Classical Heisenberg spins on the centred rectangular lattice, with J₁, J₂ and J₅

The infinite centred rectangular lattice consists of the integer points (x, y) with x + y even, with metric R² = x² + 2y². Each site has a classical unit vector S in three dimensions, and H = Σ J Sᵢ·Sⱼ, counting each pair once, with couplings labelled by symmetry class.

class | R² | example | pairs per site
1 | 3 | (0,0) to (1,1) | 2
2 | 4 | (0,0) to (2,0) | 1
5 | 12 | (0,0) to (2,2) | 2

Bound the ground-state energy per site, E₀, for (J₁, J₂, J₅) = (5, 1, 1), (2, 2, −1), (4, 1, 4) and (−5, 2, −1).

Decimal bounds are rounded outwards (lower ones down, upper ones up). Gaps come from the printed bounds.

The Luttinger–Tisza method relaxes |S| = 1 on every site to ⟨|S|²⟩ = 1 on average. The energy is then a quadratic form in Fourier modes, so E₀ ≥ min λ(k), where λ is Λ = ½ Σ J e^(ik·r), summed over the separations r. Here k·r = ux + vy.
Λ = 2J₁ cos u cos v + J₂ cos 2u + 2J₅ cos 2u cos 2v

Symmetric points of the zone give:
k₁ = (0°, 0°): 2J₁ + J₂ + 2J₅
k₂ = (90°, 90°): 2J₅ − J₂
k₃ = (0°, 180°): J₂ + 2J₅ − 2J₁

For (5, 1, 1), in terms of each class's mean C = ⟨Sᵢ·Sⱼ⟩, the energy per site is E = 10C₁ + C₂ + 2C₅ ≥ −13. A squared sum of the spins a, b, c, … of a cluster is never negative, and averaging it over the cluster's symmetry images constrains these means. Brackets give the classes of its pairs. Elaborate squares can do better than simple ones, but are listed only where they match the best bound from λ.
On the parallelogram a (1,−1), b (0,0), c (1,1), d (0,2) [ab, bc, cd in class 1; ac, bd in a further class 3, with R² = 8; ad in a further class 7, with R² = 19], ⟨|a + b − c − d|²⟩ = 4 + 2C₁ − 4C₃ − 2C₇, so 2 + C₁ − 2C₃ − C₇ ≥ 0. On the 6-site cluster a (1,−1), b (0,0), c (2,0), d (1,1), e (0,2), f (2,2) [ab, ac, bd, cd, de, df in 1; bc, ef in 2; ad, be, cf in 3; bf, ce in 5; ae, af in 7], ⟨|b + d + 2f − a − 2c − e|²⟩ = 12 + 2C₁ − 8C₂ + 8C₅ − 12C₃ − 2C₇, so 6 + C₁ − 4C₂ + 4C₅ − 6C₃ − C₇ ≥ 0. On a (1,−1), b (0,0), c (2,0), d (1,1), e (0,2), f (2,2) [ab, ac, bd, cd, de, df in 1; bc, ef in 2; ad, be, cf in 3; bf, ce in 5; ae, af in 7], ⟨|a + 2b + 2c + 4d + e + f|²⟩ = 27 + 56C₁ + 10C₂ + 8C₅ + 16C₃ + 4C₇ ≥ 0. Adding these three with weights 2, 2 and 1 cancels C₃ and C₇ and leaves L₁ = 43 + 60C₁ + 2C₂ + 16C₅ ≥ 0.
On the rectangle a (0,0), b (2,0), c (0,2), d (2,2) [ab, cd in 2; ac, bd in 3; ad, bc in 5], ⟨|c + d − a − b|²⟩ = 4 + 4C₂ − 4C₅ − 4C₃, so 1 + C₂ − C₅ − C₃ ≥ 0. On a (1,−1), b (0,0), c (2,0), d (1,1), e (0,2), f (2,2) [ab, ac, bd, cd, de, df in 1; bc, ef in 2; ad, be, cf in 3; bf, ce in 5; ae, af in 7], ⟨|d + 2e + 2f − a − 2b − 2c|²⟩ = 18 + 8C₁ + 16C₂ − 16C₅ − 18C₃ − 8C₇, so 9 + 4C₁ + 8C₂ − 8C₅ − 9C₃ − 4C₇ ≥ 0. On a (1,−1), b (0,0), c (2,0), d (1,1), e (0,2), f (2,2) [ab, ac, bd, cd, de, df in 1; bc, ef in 2; ad, be, cf in 3; bf, ce in 5; ae, af in 7], ⟨|2a + 2b + 2c + 3d + e + f|²⟩ = 23 + 52C₁ + 10C₂ + 8C₅ + 20C₃ + 8C₇ ≥ 0. Adding these three with weights 2, 2 and 1 cancels C₃ and C₇ and leaves L₂ = 43 + 60C₁ + 28C₂ − 10C₅ ≥ 0. So E + 43/6 = (11/78)L₁ + (1/39)L₂ ≥ 0.
In floating point, λ = 13, 1, −7 at the symmetric points. A numerical search suggests the line k = (q, 180°). Along it, with t = cos q, λ = 6t² − 10t − 3, which is least at t = 5/6, where it is −43/6. The least found is −43/6, at k = (33.6°, 180°).
Coplanar spins at azimuth k·r on the site at r, with k = (33.6°, 180°), all at polar angle 90° (as whenever none is given), have C = (−0.83292, 0.38752, 0.38752) and E ≤ −7.1666. So −43/6 ≤ E₀ ≤ −7.1666. Relative to the size of the upper bound, the gaps were 81% (bonds) and 0.00093% (squares, at the level of rounding). The lower bound used only ⟨|S|²⟩ = 1, so it holds for every mode. The uniform mode has eigenvalue 13, so at magnetization M, E ≥ −43/6 + (121/6)M², and a field h ≥ 121/3, which adds −hM, saturates the spins.

For (2, 2, −1), E = 4C₁ + 2C₂ − 2C₅ ≥ −8.
On a (1,−1), b (0,0), c (2,0), d (1,1), e (0,2), f (2,2) [ab, ac, bd, cd, de, df in 1; bc, ef in 2; ad, be, cf in 3; bf, ce in 5; ae, af in 7], ⟨|a + 3b + 3c + d − 2e − 2f|²⟩ = 28 + 16C₁ + 26C₂ − 24C₅ − 22C₃ − 8C₇, so 14 + 8C₁ + 13C₂ − 12C₅ − 11C₃ − 4C₇ ≥ 0. On a (1,−1), b (0,0), c (2,0), d (1,1), e (0,2), f (2,2) [ab, ac, bd, cd, de, df in 1; bc, ef in 2; ad, be, cf in 3; bf, ce in 5; ae, af in 7], ⟨|2a + 3b + 3c + 2d − e − f|²⟩ = 28 + 40C₁ + 20C₂ − 12C₅ − 4C₃ − 8C₇, so 7 + 10C₁ + 5C₂ − 3C₅ − C₃ − 2C₇ ≥ 0. On a (1,−1), b (0,0), c (2,0), d (1,1), e (0,2), f (2,2) [ab, ac, bd, cd, de, df in 1; bc, ef in 2; ad, be, cf in 3; bf, ce in 5; ae, af in 7], ⟨|3a + 2b + 2c + 3d + e + f|²⟩ = 28 + 60C₁ + 10C₂ + 8C₅ + 26C₃ + 12C₇, so 14 + 30C₁ + 5C₂ + 4C₅ + 13C₃ + 6C₇ ≥ 0. Adding these three with weights 10, 7 and 9 cancels C₃ and C₇ and leaves 315 + 420C₁ + 210C₂ − 105C₅ ≥ 0, or L₃ = 3 + 4C₁ + 2C₂ − C₅ ≥ 0. So E + 4 = L₃ + (1 − C₅) ≥ 0.
Here λ = 4, −4, −4 at the symmetric points. The least found is −4, at k₂ and k₃.
Collinear spins with k = (0°, 180°) have C = (−1, 1, 1) and E = −4. So E₀ = −4. The gaps were 100% (bonds) and 0 (squares).

For (4, 1, 4), E = 8C₁ + C₂ + 8C₅ ≥ −17.
On (0,0), (1,1), (2,2) [ab, bc in 1; ac in 5], L₄ = ⟨|a + b + c|²⟩ = 3 + 4C₁ + 2C₅ ≥ 0. So E + 11 = 2L₄ + (1 + C₂) + 4(1 + C₅) ≥ 0.
Here λ = 17, 7, 1 at the symmetric points. A numerical search suggests the line k = (q, 0). Along it, with t = cos q, λ = 18t² + 8t − 9, which is least at t = −2/9, where it is −89/9. The least found is −89/9, at k = (102.8°, 0°). A grid of N steps along each reciprocal period misses at most B(2π/N)²/8, where B sums bounds on Λ's second derivatives in those phases. With B = 42, the grids N = 8, 64, 8192 (refined only where needed, in interval arithmetic) have the least λ = −9, −9.8756, −9.88889, and so prove E₀ ≥ −12.3, −9.927, −9.8889.
Coplanar spins with k = (102.8°, 0°) have C = (−0.22155, −0.90183, −0.90183) and E ≤ −9.8888. So −9.8889 ≤ E₀ ≤ −9.8888. The gaps were 72% (bonds), 11% (squares) and 0.0010% (Luttinger–Tisza, all from the grid and rounding).

For (−5, 2, −1), E = −10C₁ + 2C₂ − 2C₅ ≥ −14.
On (0,0), (2,0), (1,1) [ac, bc in 1; ab in 2], ⟨|a + b − 2c|²⟩ = 6 − 8C₁ + 2C₂, so L₅ = 3 − 4C₁ + C₂ ≥ 0. So E + 10 = 2L₅ + 2(1 − C₁) + 2(1 − C₅) ≥ 0.
Here λ = −10, −4, 10 at the symmetric points. The least found is −10, at k₁.
Collinear spins with k = (0°, 0°) have C = (1, 1, 1) and E = −10. So E₀ = −10. The gaps were 40% (bonds) and 0 (squares).